The order of the low levels of He₂H³⁺ (triangle with sides R and 3R/2 at 120°, R = 1.25 bohr)

Two electrons move in the continuum around fixed nuclei: H is a distance R from He(1) and He(2) is 3R/2 from it, at an angle of 120°, where R = 1.25. In atomic units Ĥ = h₁ + h₂ + 1/r₁₂, with h = −∇²/2 − 1/r_H − 2/r_He(1) − 2/r_He(2). Energies omit the nuclear repulsion, 2/1.25 + 4/1.875 + 2/2.7243 ≈ 4.467. The point group is Cs, with H at (1.52, 0, 0), He(1) at (0.39, −0.53, 0) and He(2) at (−1.15, 0.53, 0). Levels are numbered 1¹A′, 2¹A′, … in each sector. How much of their order can be proved?

Bounds are rounded outwards (lower ones down, upper ones up). Gaps come from the printed numbers.

The states of h below −0.598 are counted by the eigenvalues above 1 of its Birman–Schwinger kernel. Expanding that in 1950 Sturmians, with a bound on the rest, shows that eigenvalue number 30 is at most 0.982, so there are only 29: 19×a′ + 10×a″. Gaussian orbitals |i⟩ approximate those, and 10×a′ + 4×a″ more allow for correlation. Bounds on their residuals prove h ≥ Σ eᵢ|i⟩⟨i| − 0.598(1 − P), where P projects on all 43. These are the main ones used below, with their radius about the centre of charge, their mean inverse distance from each kind of centre (which shows where they sit) and their e:

orbital | √⟨r²⟩ | ⟨1/r_H⟩ | ⟨1/r_He(1)⟩ | ⟨1/r_He(2)⟩ | e
1a′ | 1.06 | 0.78 | 1.79 | 0.74 | −3.949
2a′ | 1.43 | 0.49 | 0.82 | 1.82 | −3.335
3a′ | 1.75 | 1.13 | 0.85 | 0.46 | −2.191
1a″ | 1.80 | 0.52 | 0.68 | 0.55 | −1.913
4a′ | 2.0 | 0.65 | 0.68 | 0.59 | −1.779
5a′ | 2.2 | 0.44 | 0.67 | 0.60 | −1.570

Without repulsion a configuration has its bare energy, the sum of its e. A state with an electron outside P is only known to lie above −3.949 − 0.598 = −4.547, a ceiling on every bound from these orbitals. Bazley's projection restores part of the repulsion: by Cauchy–Schwarz, 1/r₁₂ is at least the operator that is (Q r₁₂ Q)⁻¹ on a set Q of configurations and 0 elsewhere, so that replacement lowers every level. Here Q holds all 1849 products, and the true Ĥ in the same space gives upper bounds (28 s). Each gap is relative to the level's distance below the one-electron ion at −3.944.

level | leading configuration (uncertified) | its bare energy | lower | upper | gap
1¹A′ | (1a′)² 79% | −3.949 − 3.949 = −7.898 | −7.030 | −6.993 | 1.2%
1³A′ | 1a′ 2a′ over 99% | −3.949 − 3.335 = −7.284 | −6.761 | −6.745 | 0.57%
2¹A′ | 1a′ 2a′ 75% | −3.949 − 3.335 = −7.284 | −6.413 | −6.344 | 2.9%
3¹A′ | (2a′)² 82% | −3.335 − 3.335 = −6.670 | −5.711 | −5.632 | 4.7%
2³A′ | 1a′ 3a′ 96% | −3.949 − 2.191 = −6.140 | −5.573 | −5.556 | 1.1%
4¹A′ | 1a′ 3a′ 84% | −3.949 − 2.191 = −6.140 | −5.451 | −5.413 | 2.6%
1³A″ | 1a′ 1a″ 96% | −3.949 − 1.913 = −5.862 | −5.325 | −5.312 | 0.95%
1¹A″ | 1a′ 1a″ 92% | −3.949 − 1.913 = −5.862 | −5.257 | −5.236 | 1.6%
3³A′ | 1a′ 4a′ 90% | −3.949 − 1.779 = −5.728 | −5.209 | −5.194 | 1.2%
5¹A′ | 1a′ 4a′ 68% | −3.949 − 1.779 = −5.728 | −5.154 | −5.129 | 2.1%
4³A′ | 2a′ 3a′ 65% | −3.335 − 2.191 = −5.526 | −5.063 | −5.047 | 1.5%
5³A′ | 1a′ 5a′ 60% | −3.949 − 1.570 = −5.519 | −5.048 | −5.032 | 1.5%

The same calculation puts every other level at −5.031 or above, so exactly 6·1 + 6·3 = 24 states lie lower, counting each level's spin and spatial degeneracy. The proved order is 1¹A′ < 1³A′ < 2¹A′ < 3¹A′ < 2³A′ < 4¹A′ < 1³A″ < 1¹A″ < 3³A′ < 5¹A′ < {4³A′, 5³A′}, with overlapping enclosures in braces.

Separate Temple–Lehmann bounds with correlated Gaussians narrow 1¹A′ to [−6.996573, −6.996431], 1³A′ to [−6.7464371, −6.7464009] and 1³A″ to [−5.314560, −5.313773].

Where one configuration makes up at least half of both a triplet and a singlet of the same symmetry, the best of these enclosures test Hund's rule. The means are those of the pure configuration in each spin:

configuration | levels | ⟨r₁₂⟩ | ⟨1/r₁₂⟩ | singlet − triplet | lower level
1a′ 2a′ | 1³A′, 2¹A′ | 2.06, 1.49 | 0.539, 0.956 | [0.3334009, 0.4024371] | triplet
1a′ 3a′ | 2³A′, 4¹A′ | 1.92, 1.67 | 0.610, 0.822 | [0.105, 0.160] | triplet
1a′ 1a″ | 1³A″, 1¹A″ | 2.02, 1.82 | 0.579, 0.707 | [0.056773, 0.078560] | triplet
1a′ 4a′ | 3³A′, 5¹A′ | 2.06, 1.94 | 0.572, 0.704 | [0.040, 0.080] | triplet